Consistent marginals for a spin-½ Heisenberg strip with four sites, one triangle, one square and one pendant spin per cell

Each cell n ∈ ℤ has spins aₙ, bₙ, cₙ and dₙ of length ½ (ħ = 1), and

H = Σₙ [aₙ·bₙ + bₙ·cₙ + 0.25 (aₙ·cₙ + bₙ·dₙ) + 2 (bₙ·aₙ₊₁ + cₙ·bₙ₊₁)].

Bound the ground-state energy per cell, e, by requiring a cluster's density matrix to look translation invariant.

Gaps and percentages come from the printed, rounded numbers.

On the consecutive sites c₁, d₁, a₂, b₂, c₂, d₂, a₃ (written c₁…a₃), sharing each term equally among its copies gives

K = a₂·b₂ + b₂·c₂ + (1/4) (a₂·c₂ + b₂·d₂) + 2 (b₂·a₃ + c₁·b₂),

whose translates add up to H. The sectors of K begin at −2.232 for total spin ½ (14 multiplets), −2.326555 for 3/2 (14), −2.326555 for 5/2 (6) and 1.625 for 7/2 (1). The lowest is a root of 512λ³ − 64λ² − 2184λ + 1713. So e ≥ −2.32656 (bounds are verified and rounded outwards). Averaged over translations, the true state has the same reduced density matrix (marginal) on c₁d₁a₂ and c₂d₂a₃, and minimizing ⟨K⟩ under that condition raises the bound to −2.31996. To see what matters, each row below requires one more operator to have the same mean on all its copies in the cluster. Each was picked for its gain and simplicity, from up to 13 tried at that step.

operator | copies' means in the previous optimal density matrix | e ≥ | part of the full gain so far
cₙ·dₙ | −0.05, 0.25 | −2.32238 | 63%
dₙ·aₙ₊₁ | 0.241, 0.196 | −2.32003 | 99%

The multipliers of these conditions add terms that cancel between translates. Rounded, they give the certificate

K′ = a₂·b₂ + b₂·c₂ + 0.25 a₂·c₂ + 0.25 b₂·d₂ + 2 b₂·a₃ + 2 c₁·b₂ − 0.12 c₁·d₁ + 0.12 c₂·d₂ + 0.06 d₁·a₂ − 0.06 d₂·a₃.

The sectors of K′ begin at −2.299 for total spin ½, −2.319 for 3/2, −2.3201901 for 5/2 and 1.625 for 7/2. So e ≥ −2.32020. The last row's −2.32003 uses the multipliers before rounding, and the full −2.31996 uses all the conditions, in separate certificates.

Matrix-product states of bond dimension χ give e ≤ −1.981 (χ = 2), −2.2895 (χ = 4) and −2.2901 (χ = 8 to 32). The best product state found has −1.5000, so the correlation energy is about 0.7901. The table's three lower bounds impose no condition, equal means for the terms of H, and equal marginals. The gap from the third to −2.2901 is given relative to the correlation energy.

best cluster tried of each length | states | no condition | terms of H | marginals | gap | time
b₁…c₂ | 64 | −3.157 | −3.146 | −3.146 | 108% | 0.03 s
c₁…a₃ | 128 | −2.32656 | −2.32656 | −2.31996 | 3.8% | 0.04 s
b₁…a₃ | 256 | −2.601 | −2.325 | −2.3193 | 3.7% | 0.07 s
b₁…b₃ | 512 | −2.727 | −2.322 | −2.318 | 3.5% | 0.1 s
c₁…d₃ | 1024 | −2.574 | −2.322 | −2.313 | 2.9% | 0.2 s
c₁…a₄ | 2048 | −2.310 | −2.308 | −2.2963 | 0.78% | 0.8 s
c₁…b₄ | 4096 | −2.477 | −2.306 | −2.2921 | 0.25% | 5 s

Hence −2.2921 ≤ e ≤ −2.2901. The lower bound comes from the marginals on c₁…b₄, by a separate certificate that is not printed. On c₁…b₄, operators outside H close 87% of the gap left at −2.306.

uncertified mean | optimum on 7 spins | on 12 | trial state
aₙ·bₙ | −0.259 | −0.237 | −0.233
bₙ·cₙ | −0.261 | −0.237 | −0.233
aₙ·cₙ | 0.220 | 0.173 | 0.165
bₙ·dₙ | −0.157 | −0.163 | −0.164
bₙ·aₙ₊₁ | −0.454 | −0.455 | −0.456
cₙ·bₙ₊₁ | −0.453 | −0.455 | −0.456
cₙ·dₙ | 0.193 | 0.197 | 0.197
dₙ·aₙ₊₁ | 0.197 | 0.202 | 0.203

With coefficient g on O = bₙ·aₙ₊₁ + cₙ·bₙ₊₁, equal marginals within c₁…a₄ and freshly optimized trial states with χ ≤ 16 give:

g | e ≥ | e ≤ | product state | gap | ⟨O⟩ at the optimum | in the trial state
0.5 | −1.1331 | −1.1294 | −0.7500 | 0.98% | −0.509 | −0.496
1 | −1.4528 | −1.4443 | −1.0000 | 1.9% | −0.742 | −0.738
2 | −2.2963 | −2.2901 | −1.5000 | 0.78% | −0.909 | −0.912
3 | −3.2339 | −3.2299 | −2.0000 | 0.33% | −0.958 | −0.959
4 | −4.2028 | −4.1988 | −2.5000 | 0.24% | −0.977 | −0.977